A particle in an octomino

A B ·
C D E
F G H

A to H are unit squares. Bound the lowest eigenvalue λ of the continuum −∇² in the lettered region, with ψ = 0 on its walls. How much does λ rise when one square is removed?

Bounds, including those on each rise, are rounded outwards (lower ones down, upper ones up). Gaps and rises come from the printed bounds.

Enlarging the region lowers λ, so the enclosing 3×3 box gives λ ≥ π²(1/9 + 1/9) ≥ 2.193. Rounding it into a disc of the same area 8 also lowers it (Faber–Krahn), so λ ≥ 2.4048²π/8 ≥ 2.271. Along a wall-to-wall chord of length ℓ, the kinetic energy is at least π²/ℓ² per unit probability. Summed over the axis-parallel chords through a point, 1/ℓ² is 1/9 + 1/9 = 2/9 in C, D, F and G; 1/9 + 1/4 = 13/36 in A, B, E and H. So λ ≥ 2π²/9 ≥ 2.193.

The inscribed 2×3 rectangle ABCDFG gives λ ≤ 13π²/36 ≤ 3.565. A better trial state mixes the normalized ground states of two rectangles, each extended by zero: u₁ on ABCDFG (2×3, level 3.565) and u₂ on CDEFGH (3×2, level 3.565). Where they overlap, (∫uᵢuⱼ, ∫∇uᵢ·∇uⱼ) is (0.656, 1.44) for u₁u₂. These are rounded to the safe side, and ψ = u₁ + u₂ has ∫ψ² ≥ 3.312 and ∫|∇ψ|² ≤ 10.01, so λ ≤ 3.023.

Hersch's method gives each shared edge its own number p, and adds p∫ψ² over that edge to the energy on one side and −p∫ψ² on the other, which changes nothing in total. Each square then separates into intervals with these Robin coefficients at their ends (∞ at walls), and λ is at least the lowest square's level. The table gives each interval's two coefficients and its ground state, with rounded constants and coordinates measured within the square, and adds up the exact levels, each rounded down.

square | x ends: ground state | y ends: ground state | level ≥
A | (∞, −0.37): sin(1.29x) | (−0.66, ∞): sin(0.976(1−y)) | 1.668 + 0.953 = 2.621
B | (0.37, ∞): sin(1.78(1−x)) | (−1.17, ∞): sinh(0.726(1−y)) | 3.154 − 0.528 = 2.626
C | (∞, −0.42): sin(1.25x) | (0.52, 0.66): cos(1.03y − 0.47) | 1.551 + 1.069 = 2.620
D | (0.42, 1.17): cos(1.15x − 0.35) | (0.42, 1.17): cos(1.15y − 0.35) | 1.314 + 1.314 = 2.628
E | (−1.17, ∞): sinh(0.726(1−x)) | (0.37, ∞): sin(1.78(1−y)) | −0.528 + 3.154 = 2.626
F | (∞, −0.52): sin(1.14x) | (∞, −0.52): sin(1.14y) | 1.309 + 1.309 = 2.618
G | (0.52, 0.66): cos(1.03x − 0.47) | (∞, −0.42): sin(1.25y) | 1.069 + 1.551 = 2.620
H | (−0.66, ∞): sin(0.976(1−x)) | (∞, −0.37): sin(1.29y) | 0.953 + 1.668 = 2.621

Hence λ ≥ 2.618, set by F. Subdividing tightens this. Each row below uses the optimal p on its grid for the lower bound, and Rayleigh–Ritz with piecewise biquadratic functions for the upper one. Graded parts grow as 1:3:5:… from both ends.

parts per side | numbers p | functions | lower | upper | gap/upper | time
1 | 10 | 21 | 2.624 | 2.756 | 4.8% | 5 ms
2 equal | 52 | 105 | 2.672 | 2.738 | 2.4% | 10 ms
4 equal | 232 | 465 | 2.702 | 2.733 | 1.1% | 20 ms
8 equal | 976 | 1953 | 2.717 | 2.731 | 0.51% | 80 ms
8 graded | 976 | 1953 | 2.7221 | 2.7293 | 0.26% | 80 ms
16 graded | 4000 | 8001 | 2.7269 | 2.7290 | 0.077% | 0.4 s

The certificate's 2.618 closes 76% of the gap between Faber–Krahn's 2.271 and the upper bound 2.7290.

Removing a square can only raise λ. The same method encloses the new level, here for four of the squares, favouring the well-occupied ones, beside the (uncertified) probability that each held before. Rises are measured from [2.7269, 2.7290].

removed | probability | lower | upper | rise
B | 6.0% | 3.481 | 3.483 | 27% to 28%
C | 18% | 4.464 | 4.474 | 63% to 65%
D | 37% | 8.814 | 8.844 | 222% to 225%
F | 6.7% | 3.694 | 3.708 | 35% to 36%